Six electrons with spin and two valleys in a two-dimensional parabolic dot

N = 6 electrons with spin and two valleys have H = Σ½(pᵢ² + rᵢ²) + ΣV(rᵢⱼ) on ℝ², in oscillator units, with V = 0.25/r for each of 15 pair distances r. E is the ground-state energy.

Bounds are rounded outwards (lower ones down, upper ones up), and the constants in the tangent and Onsager bounds in the safe direction. Gaps come from the printed numbers.

Filling shells gives 4 × 1 + 2 × 2 = 8 for V = 0, of which 7 is internal. Keeping fractions x of the internal kinetic energy and y of the trap leaves 7√(xy).

Tangent: convexity in r² gives 1/r ≥ 3/(2 × 1.8) − r²/(2 × 1.8³). Over 15 pairs that uses 6 × 0.25/1.8³ ≤ 0.25721 of the trap, so E ≥ 1 + 7√0.74279 + 5.625/1.8, at least 10.15.

Pairs: give them 0.6 of the kinetic energy and 0.74 of the trap, as 1.2p²/6 + 0.74r²/12 + 0.25/r each. Its levels are certified to be at least 0.4768 if even and 0.6000 if odd, and the Young diagram [4,2] allows the most even pairs, (15 + 5)/2 = 10. So E ≥ 1 + 7√(0.4 × 0.26) + 10 × 0.4768 + 5 × 0.6000 ≥ 11.02. Giving them everything, as Hall and Post do, yields 11.03, which is better.

Onsager: centre a countercharge 6 on the centre of mass, ρ = 0, with surface density ∝ √(2.55² − ρ²). In the plane its potential is at least 4.5π(1 − ρ²/13.005)/2.55, and its self-energy is 10.8π/2.55. Spreading each electron on a sphere of radius 2.55/√18 costs at most √18/2.55. As field energy is positive, ΣV + 0.21315 × ½Σρᵢ² ≥ 0.25 × (19.958 − 9.983) up to rounding, so E ≥ 1 + 7√0.78685 + 2.493, at least 9.70.

From above, average the C(8, 2) determinants of least quanta at internal frequency Ω. By relative quanta q, with 1/r in units of √(πΩ/2):
q | pairs | ⟨1/r⟩ | product
0 | 261/28 | 1 | 9.321
1 | 75/14 | 1/2 | 2.679
2 | 9/28 | 1/2 | 0.161
The sum is 12.161, so the energy is 1 + 3.5(Ω + 1/Ω) + 3.810√Ω, and Ω = 0.79 gives E ≤ 11.59.

Relative to the shift 11.59 − 8, the gaps are 40% for the tangent, 16% for pairs and 53% for Onsager, so 11.03 ≤ E ≤ 11.59.

For other N:
N | free | tangent point | tangent bound | radius | Onsager | Ω | upper
3 | 3 | 1.5 | 3.51 | 2.45 | 3.25 | 0.81 | 3.90
5 | 6 | 1.7 | 7.52 | 2.5 | 7.10 | 0.79 | 8.58
7 | 10 | 1.85 | 12.91 | 2.6 | 12.45 | 0.78 | 14.78
12 | 20 | 2.05 | 28.41 | 2.75 | 28.39 | 0.73 | 33.40